Closing an energy window from both sides: 7 electrons in 7 orbitals of the carbon dioxide anion

The carbon dioxide anion (CO₂⁻, SMILES O=[C][O-], with its heavy atoms numbered from the left). It lies in the yz plane. Bond lengths in Å: O1–C, C–O3 1.25. We keep 7 electrons in 7 localized ROHF/6-31G* orbitals of the doublet, and freeze the other 16. Filled in the mean field: 1 = π(O1–C), 2 = π(C–O3), 3 = πx(O1–C). Half filled: 4 = σ*(O1–C–O3). Empty: 5 = πx*(O1–C–O3), 6 = outer π(O1–C), 7 = outer πx(O1–C). Outer orbitals lie beyond the valence shells.

H = Σ h_pq E_pq + ½ Σ (pq|rs)(E_pq E_rs − δ_qr E_ps), where E_pq = a_p†a_q + b_p†b_q, and a and b annihilate up and down electrons. Our bounds are for this finite model, defined by these rounded integrals, with h_pq = h_qp, (pq|rs) = (qp|rs) = (rs|pq) and all others zero. Repulsion integrals under 15 were replaced by their mean field. All energies are in millihartree.
h11 = −2994, h22 = −2343, h33 = −2968, h44 = −2308, h55 = −2368, h66 = −1454, h77 = −1496, h12 = −85, h14 = 127, h16 = 406, h24 = −103, h26 = 70, h35 = −176, h37 = 515, h46 = −70, h57 = 115
(11|11) = 673, (11|22) = 261, (11|33) = 601, (11|44) = 397, (11|55) = 419, (11|66) = 503, (11|77) = 534, (22|22) = 673, (22|33) = 260, (22|44) = 397, (22|55) = 419, (22|66) = 294, (22|77) = 239, (33|33) = 652, (33|44) = 381, (33|55) = 442, (33|66) = 463, (33|77) = 571, (44|44) = 528, (44|55) = 469, (44|66) = 397, (44|77) = 344, (55|55) = 536, (55|66) = 395, (55|77) = 392, (66|66) = 435, (66|77) = 429, (77|77) = 537
(13|13) = 31, (14|14) = 68, (16|16) = 89, (24|24) = 68, (26|26) = 15, (35|35) = 97, (37|37) = 114, (45|45) = 36, (46|46) = 48, (57|57) = 51, (67|67) = 18
(11|14) = −96, (11|16) = −132, (11|24) = 42, (11|35) = 106, (11|37) = −135, (11|46) = 27, (11|57) = −71, (22|14) = 42, (22|24) = −96, (22|26) = −47, (22|35) = −57, (22|37) = −21, (22|57) = 30, (33|14) = −78, (33|16) = −116, (33|24) = 37, (33|35) = 117, (33|37) = −142, (33|46) = 24, (33|57) = −79, (44|12) = 19, (44|14) = 56, (44|16) = −61, (44|24) = 56, (44|26) = −35, (44|35) = −39, (44|37) = −60, (44|46) = −48, (44|57) = 24, (55|14) = 28, (55|16) = −64, (55|24) = 28, (55|26) = −30, (55|35) = −39, (55|37) = −79, (55|46) = −31, (55|57) = 21, (66|14) = −35, (66|16) = −81, (66|24) = 37, (66|35) = 44, (66|37) = −86, (66|57) = −31, (77|14) = −70, (77|16) = −97, (77|24) = 32, (77|35) = 105, (77|37) = −112, (77|46) = 20, (77|57) = −68
(12|14) = 15, (12|24) = 15, (13|67) = 19, (14|16) = 31, (14|35) = −62, (14|37) = 31, (14|46) = −36, (14|57) = 40, (16|24) = −15, (16|35) = −41, (16|37) = 77, (16|46) = −16, (16|57) = 34, (24|46) = −24, (35|37) = −55, (35|46) = 33, (35|57) = −59, (37|46) = −20, (37|57) = 51, (46|57) = −31

We want a narrow window on the energy E of the lowest doublet. Is the lower bound or the trial state more at fault? The variational 2-RDM (two-electron reduced density matrix) lower bound, or bootstrap, is a semidefinite program. Its unknowns are the one- and two-body moments (expectation values), and it minimizes ⟨H⟩ under conditions that the true state meets. The moments that it finds, the minimizer, need not be those of any state. They can be taken real, and averaged over spin rotations and the changes of orbitals' signs that leave H unchanged. For an open shell, averaging over rotations makes the program smaller but the bound weaker. We start with the sum rules ⟨N⟩ = 7, ⟨E_pq N⟩ = 7⟨E_pq⟩ and ⟨S²⟩ = ¾, and with ⟨O†O⟩ ≥ 0 for every O that removes two electrons (the P condition), adds two (Q) or moves one (G). At each step we try further conditions, going on to larger ones, up to a limit, if none gains much. We shortlist them by their results, and from that list keep the cheapest that gains at least two thirds as much as the best. We then try some larger trial states, and take the smallest that would gain more than that condition did. As if full CI were out of reach, we allow at most 666 coefficients.

For orbital 1, say, n1 = E11, m1 = 2 − n1, q1 = n1 − 1, S1 is its spin, and z1, s1 and d1 project on zero, single and double occupation. A configuration lists the number of electrons in each orbital. The upper bound comes from a cheap configuration-interaction (CI) trial state, here CI in the configurations 2221000, 1211011, 2201200, 1212100, 2201002, 1211110 and 2201101, at −10312.832. Its main configurations, with their weights rounded down, are 2221000 98.1%, 2201200 0.53%, 1212100 0.49%, 1211011 0.28%, 2201101 0.18%, 2201002 0.16%. We start from the minimizer's likeliest configuration, and add others, now and later, in order of their gains in perturbation theory. Numbers are computed in floating point unless they are called proved. Proved bounds are rounded outwards. Unproved energies and gains can be off by 1 in their last digit, as we round them so that they add up. Working uses the printed numbers, an expectation value given without working uses the unrounded moments, and a 0 may be a small number rounded.

Step 1. P, Q and G give −10331.118, which leaves a gap of 18.286. We show a few of the moments, rounded, in units of 10⁻⁴. We mostly pick ones that differ a lot from the trial state's, or that a test below depends on.
moment | meaning | trial state | minimizer
d6 | outer π(O1–C) doubly occupied | 0 | 44
n5 | electrons in πx*(O1–C–O3) | 189 | 421
m3n5 | holes in πx(O1–C) times electrons in πx*(O1–C–O3) | 314 | 581
S3·S5 | spin correlation of πx(O1–C) and πx*(O1–C–O3) | −48 | −108
S4·S5 | spin correlation of σ*(O1–C–O3) and πx*(O1–C–O3) | 0 | 70
S4·S6 | spin correlation of σ*(O1–C–O3) and outer π(O1–C) | −2 | −46
E61² | a pair from π(O1–C) to outer π(O1–C) | 0 | −964
Against the trial state, the minimizer changes the terms of H that move no electrons by +25.15. Among the others, it saves most on moving a pair from π(O1–C) to outer π(O1–C) (−8.58), then an electron from πx(O1–C) to πx*(O1–C–O3) (−6.26), then two electrons from π(O1–C) and πx(O1–C) to σ*(O1–C–O3) and πx*(O1–C–O3) (−5.69).

Erdahl's T1 condition is ⟨O†O + OO†⟩ ≥ 0 for any sum O of products of three annihilators. The three-body terms cancel. T2 is like T1, but for products of a creator followed by two annihilators. The negative eigenvalues of the whole T1 matrix, over spin orbitals, add up to −1447 in those units, with most weight on products of the orbitals 146 (9%), 136 (7%), 137 (7%) and 357 (7%). Those of T2 add up to −5174, led by 6†46 (4%), 2†13 (3%), 3†25 (3%) and 6†36 (3%).

To find the numbered tests, we scan thousands of simple inequalities at the minimizer, and pick a few that it breaks, favouring short ones with a large estimated gain.

(1) The spin of outer π(O1–C) can't pair fully with π(O1–C) and σ*(O1–C–O3) at once. They have spin j ≤ 1, and its product with a spin ½ is at least −(j + 1)/2. So S6·(S1 + S4) ≥ −s6.
⟨s6 + S1·S6 + S4·S6⟩ = 23 + (−30) + (−46) = −53, which is impossible. The trial state gives 9.3. Mixing in 53/62.3 ≈ 85% of the trial state would repair it, so alone it can close at most that much of the gap.

(2) An odd number of electrons in πx(O1–C), πx*(O1–C–O3) and outer πx(O1–C) leaves a net spin. With Y = m3 − n5 − n7 + 1 and T = S3 + S5 + S7, Y + 2Tz is odd, so its square is at least 1, and averaging over rotations gives 3Y² + 4T² ≥ 3.
⟨Y²⟩ = ⟨1 + 3 m3 − n5 − n7 + 2 z3 + 2 d5 + 2 d7 − 2 m3n5 − 2 m3n7 + 2 n5n7⟩ = 10000 + 3(405) − 421 − 115 + 2(133) + 2(107) + 2(30) − 2(581) − 2(196) + 2(79) = 9823
⟨T²⟩ = ⟨¾ s3 + ¾ s5 + ¾ s7 + 2 S3·S5 + 2 S3·S7 + 2 S5·S7⟩ = ¾(140) + ¾(207) + ¾(55) + 2(−108) + 2(−25) + 2(−3) = 29.5
⟨3Y² + 4T² − 3⟩ = 3(9823) + 4(29.5) − 30000 = −413, which is impossible. The trial state gives 0.4.

T2′ extends T2 by letting each of its two squares add its own single annihilators, on any of the same orbitals, to O. Braces limit O to some orbitals. Three sets in braces give the orbitals for each of O's three factors. Doublet or quartet limits O to that spin. We can ask that a few orbitals have a positive reduced density matrix, with only the electron numbers and spins that the other orbitals can complete. Its higher moments are new unknowns, shared with any other condition on those orbitals.
A condition's cost is its number of Lagrange multipliers: one for an equation or inequality, and r(r + 1)/2 for each spin block with r rows, which makes 3724 for P, Q and G. Its least eigenvalue is that of its matrix at the current minimizer, in the moments' units, with a row for each distinct product of operators. Its gain is the rise in the bound when we add it and solve again. A density matrix has a row for each allowed state. Higher moments are chosen to make the least eigenvalue as large as possible, even where kept conditions share them.
To search for good orbitals for a type of condition, we estimate the gains of many choices, solve with up to three of the most promising, and list the best. Other candidates may just take the orbitals of a numbered test. In all we solve with 15 conditions, and list 8.
condition | cost | least eigenvalue | gain
(1) alone | 1 | – | 0.268
(2) alone | 1 | – | 0.402
(2) for every choice of orbitals | 35 | – | 0.813
density matrix of {1,4,6} | 105 | −2.4 | 1.683
(1) for every choice of orbitals | 105 | – | 0.268
quartet T2 on {1,2,4,6} | 300 | −42 | 1.260
T2 on {2,4,6}†{1,4}{2,6} | 378 | −33 | 0.498
T2′ on {1,2,6}†{4}{1,2,6} | 396 | −36 | 0.682
We keep the density matrix of {1,4,6}, and the gap falls to 16.603.

We can also lower the upper bound. The trial state has 17 coefficients, one for each spin-adapted configuration, and we try some with more.
trial state | coefficients | fall in energy
the same CI with 0221020, 1221010, 2210110 and 1212001 added | 24 | 5.656
the same CI with 0221020, 1221010, 2210110, 1212001, 1202200, 2211100, 2121010 and 1222000 added | 30 | 8.181
multireference CISD (up to two electrons moved from 2221000, 2201200 or 1212100) | 400 | 9.823
CI with at most three singly occupied orbitals | 560 | 0.350
We move to the same CI with 0221020, 1221010, 2210110 and 1212001 added, at −10318.488, and the gap falls to 10.947.

Step 2.
moment | meaning | trial state | minimizer
d5 | πx*(O1–C–O3) doubly occupied | 52 | 106
n5 | electrons in πx*(O1–C–O3) | 186 | 397
m3n5 | holes in πx(O1–C) times electrons in πx*(O1–C–O3) | 307 | 558
S4·S5 | spin correlation of σ*(O1–C–O3) and πx*(O1–C–O3) | 0 | 73
E41E53 | electrons from π(O1–C) to σ*(O1–C–O3) and from πx(O1–C) to πx*(O1–C–O3) | 952 | 1447

The negative eigenvalues of T1 add up to −1150, led by 137 (9%), 345 (7%), 357 (7%) and 136 (6%). Those of T2 add up to −4014, led by 3†25 (3%), 3†35 (3%), 5†37 (3%) and 2†13 (3%).

(3) This tests the amplitude for moving an electron from πx*(O1–C–O3) to outer πx(O1–C) with the T2 operators u = E45a3, v = E43a5 and w = E47a3, writing (u,v) for ⟨u†v + vu†⟩.
(u,u) = ⟨½ m3 + ½ n5 + ½ m3q4 − ½ m3n5 − ½ q4n5 − 2 S4·S5⟩ = ½(391) + ½(397) + ½(66) − ½(558) − ½(41) − 2(73) = −18.5, which is already impossible
(v,v) = ⟨½ m3 + ½ n5 + ½ m3q4 − ½ m3n5 − ½ q4n5 − 2 S3·S4⟩ = ½(391) + ½(397) + ½(66) − ½(558) − ½(41) − 2(−36) = 199.5
(w,w) = ⟨½ m3 + ½ n7 + ½ m3q4 − ½ m3n7 − ½ q4n7 − 2 S4·S7⟩ = ½(391) + ½(113) + ½(66) − ½(189) − ½(−4) − 2(2) = 188.5
(u,v) = ⟨−¼ m3 − ¼ n5 − ¼ m3q4 + ¼ m3n5 + ¼ q4n5 + S3·S4 − S3·S5 + S4·S5⟩ = −¼(391) − ¼(397) − ¼(66) + ¼(558) + ¼(41) + (−36) − (−103) + 73 ≈ 76
(u,w) = ⟨E75 − ½ E75m3 + E45E74⟩ = −101 − ½(−178) + 102 = 90
(v,w) = ⟨−½ E75 + ½ E73E35 − ½ E45E74⟩ = −½(−101) + ½(−127) − ½(102) = −64
For O = 3u − v − w, (O,O) = 9(−18.5) + 199.5 + 188.5 − 6(76) − 6(90) + 2(−64) = −902.5, which is impossible. The trial state gives 485. So alone it can close at most 902.5/1387.5 ≈ 65% of the gap.

(4) The spin of σ*(O1–C–O3) can couple to πx*(O1–C–O3) only while that holds one electron, and S4·S5 is −¾ in a singlet and ¼ in a triplet. So S4·S5 ≤ ¼ s5.
⟨¼ s5 − S4·S5⟩ = ¼(186) − 73 = −26.5, which is impossible. The trial state gives 20.3. So alone it can close at most 26.5/46.8 ≈ 57% of the gap.

We solve with 14 conditions, and list 8.
condition | cost | least eigenvalue | gain
(3) alone | 1 | – | 0.156
(4) alone | 1 | – | 0.089
T2 on {4}†{3}{5,7} | 13 | −34 | 0.172
T1 on {3,4,5,7} | 220 | −40 | 0.810
T2′ on {3,5}†{3,4}{4,5} | 231 | −39 | 0.243
quartet T2 on {1,2,4,6} | 300 | −16 | 0.269
T1 on {3,5,7}{3,5,7}{1,4,6,7} | 616 | −49 | 1.996
T2 on {3,4,5}†{3,5}{4,5,7} | 681 | −41 | 0.541
We keep T1 on {3,5,7}{3,5,7}{1,4,6,7}, and the gap falls to 8.951.

trial state | coefficients | fall in energy
the same CI with 1202200, 1222000, 2211100, 2121010, 0222010, 1122010, 2210011 and 2211001 added | 37 | 3.482
CI with at most one singly occupied orbital | 140 | −21.562
CISD (up to two electrons moved from 2221000) | 169 | 2.978
multireference CISD (up to two electrons moved from 2221000 or 2201200) | 274 | 3.977
We move to the same CI with 1202200, 1222000, 2211100, 2121010, 0222010, 1122010, 2210011 and 2211001 added, at −10321.970, and the gap falls to 5.469.

Step 3.
moment | meaning | trial state | minimizer
m2 | holes in π(C–O3) | 5 | 50
n5 | electrons in πx*(O1–C–O3) | 255 | 359
E62 | an electron from π(C–O3) to outer π(O1–C) | −7 | −95
E54² | a pair from σ*(O1–C–O3) to πx*(O1–C–O3) | 0 | −94
E34E54 | electrons from σ*(O1–C–O3) to πx(O1–C) and from σ*(O1–C–O3) to πx*(O1–C–O3) | 0 | −44
Against the trial state, the minimizer changes the terms of H that move no electrons by +10.15. Among the others, it saves most on moving an electron from π(C–O3) to outer π(O1–C) (−2.96), then two electrons from π(O1–C) and πx(O1–C) to outer π(O1–C) and outer πx(O1–C) (−2.41), then a pair from π(O1–C) to outer π(O1–C) (−1.82).

The negative eigenvalues of T1 add up to −694, led by 146 (8%), 136 (6%), 355 (6%) and 255 (5%). Those of T2 add up to −2409, led by 1†26 (4%), 2†13 (3%), 3†25 (3%) and 5†36 (3%).

(5) This tests the amplitude for moving a pair from σ*(O1–C–O3) to πx*(O1–C–O3) with the T2′ operators u = E54a4, v = E34a4 and w = q4a5.
(u,u) = ⟨½ + ½ q4 − ½ s4 − ½ q4n5⟩ = 5000 + ½(95) − ½(9864) − ½(82) = 74.5
(v,v) = ⟨½ − ½ q4 − ½ s4 + ½ m3q4⟩ = 5000 − ½(95) − ½(9864) + ½(94) = 67.5
(w,w) = ⟨1 − s4⟩ = 10000 − 9864 = 136
(u,v) = ⟨−½ E53q4⟩ = −½(91) = −45.5
(u,w) = ⟨−E54²⟩ = 94
(v,w) = ⟨−E34E54⟩ = 44
For O = 3u + 2v − 2w, (O,O) = 9(74.5) + 4(67.5) + 4(136) + 12(−45.5) − 12(94) − 8(44) = −541.5, which is impossible. The trial state gives 762.

(6) An orbital that is empty or doubly occupied acts as a spin ½ (Anderson's pseudospin), which adding a pair flips. W = ¼[(n4 − 1)(n5 − 1) − (E45² + E54²)] is a product of the pseudospins of σ*(O1–C–O3) and πx*(O1–C–O3). It is ¼ or −¾ if neither is singly occupied, and otherwise 0. So W ≤ ¼(1 − s4).
⟨¼(1 − s4) − W⟩ = ⟨¼ + ¼ q4 − ¼ s4 − ¼ q4n5 + ½ E54²⟩ = 2500 + ¼(95) − ¼(9864) − ¼(82) + ½(−94) = −9.75, which is impossible. The trial state gives 33.

We solve with 24 conditions, and list 9. From a long list like this one we also drop some at random, but never the best of all.
condition | cost | least eigenvalue | gain
(5) with any coefficients | 6 | −34 | 0.035
density matrix of {4,5} | 15 | −5.3 | 0.032
(6) for every choice of orbitals | 42 | – | 0.016
T1 on {3,4,5,7} | 220 | −35 | 0.156
T2′ on {1,2,4}†{4,6}{1,2,4} | 981 | −12 | 0.251
T1 on {1,2,4}{3,4,5}{1,3,4,5,6,7} | 2629 | −27 | 0.768
T1 on {1,2,3,4,5,6} | 2695 | −33 | 1.092
T2′ on {1,2,4,5,6}†{1,2,4}{4,5,6} | 5380 | −26 | 0.658
all of T1 | 6958 | −42 | 1.975
We keep all of T1, and the gap falls to 3.494.

trial state | coefficients | fall in energy
the same CI with 1201210 and 0212110 added | 41 | 0.161
the same CI with 1201210, 0212110, 2021020, 1220020, 0202111, 0201022, 0201220 and 1202002 added | 48 | 0.453
CI with a fixed number of electrons in each group of orbitals (2 in {1,6}, 2 in {2,7}, 2 in {3,5}, 1 in {4}) | 76 | −25.565
multireference CISD (up to two electrons moved from 2221000 or 1212100) | 346 | 0.569
The condition gained more, so the trial state stays.

Step 4.
moment | meaning | trial state | minimizer
n5 | electrons in πx*(O1–C–O3) | 255 | 329
m1n5 | holes in π(O1–C) times electrons in πx*(O1–C–O3) | 92 | 158
S4·S5 | spin correlation of σ*(O1–C–O3) and πx*(O1–C–O3) | 1 | 23
E62 | an electron from π(C–O3) to outer π(O1–C) | −7 | 6
E61E73 | electrons from π(O1–C) to outer π(O1–C) and from πx(O1–C) to outer πx(O1–C) | −1008 | −1122

The whole T1 matrix has hardly any negative part. The negative eigenvalues of T2 add up to −363, led by 5†37 (7%), 7†37 (6%), 6†46 (4%) and 3†35 (3%).

We solve with 10 conditions, and list 8.
condition | cost | least eigenvalue | gain
density matrix of {1,2,4,6} | 943 | −0.15 | 0.696
T1 on {1,2,3,4,5,6} | 2695 | 0 | 0.000
T2 on {1,3,4,5,7}†{3,4,5,7}{4,5,6,7} | 7945 | −7.3 | 0.190
T2′ on {1,2,3,4,5,6,7}†{4,6}{1,2,4,5} | 8365 | −6.9 | 0.162
T2′ on {1,2,4,6,7} | 10455 | −7.7 | 0.181
quartet T2 | 10878 | −3.9 | 0.191
T2 on {1,3,4,5,6,7}†{1,5,6,7}{1,3,4,5,6,7} | 22098 | −9.6 | 0.441
all of T2 | 69874 | −17 | 1.526
The last addition has cut the gain of T1 on {1,2,3,4,5,6} from 1.092 to 0.000. We keep all of T2, and the gap falls to 1.968.

trial state | coefficients | fall in energy
the same CI with 1201210 and 0212110 added | 41 | 0.161
the same CI with 1201210, 0212110, 2021020 and 1220020 added | 43 | 0.285
multireference CISD (up to two electrons moved from 2221000, 1212100 or 2201200) | 400 | 0.685
CISDT (up to three electrons moved from 2221000) | 465 | 0.616
The condition gained more, so the trial state stays.

We stop here, as the conditions have grown too costly.

These four additions cost 77553. Leaving out each addition in turn would lose 0.078, 0.000, 0.160 and 1.526. So T1 on {3,5,7}{3,5,7}{1,4,6,7} could now be dropped. For comparison, with the last trial state, P, Q and G would leave 3.790 with all of T1 at a cost of 6958, or 1.103 with all of T2′ at a cost of 74781.

For the member of the multiplet with Sz = S, which S₊ annihilates, instead of the average over rotations, P, Q and G alone would cost 10675 and leave an energy gap of 4.737.

For the conditions that we kept, the Lagrange multipliers write H as a constant plus terms with nonnegative expectation values (a sum-of-squares certificate, too long to print). Rounding them and the trial state, checking in exact arithmetic and rounding the result outwards proves −10323.938 ≤ E ≤ −10321.970.
Evaluating the certificate in the trial state shows where the remaining gap is, rounded so as to add up: 0.058 in P, 0.035 in Q, 0.410 in G, 0.117 in the density matrix of {1,4,6}, 0.245 in all of T1 and 1.103 in all of T2. The other condition has under 0.001. Full CI, which is affordable here, gives −10322.816, so 0.846 of the gap is the trial state's own error.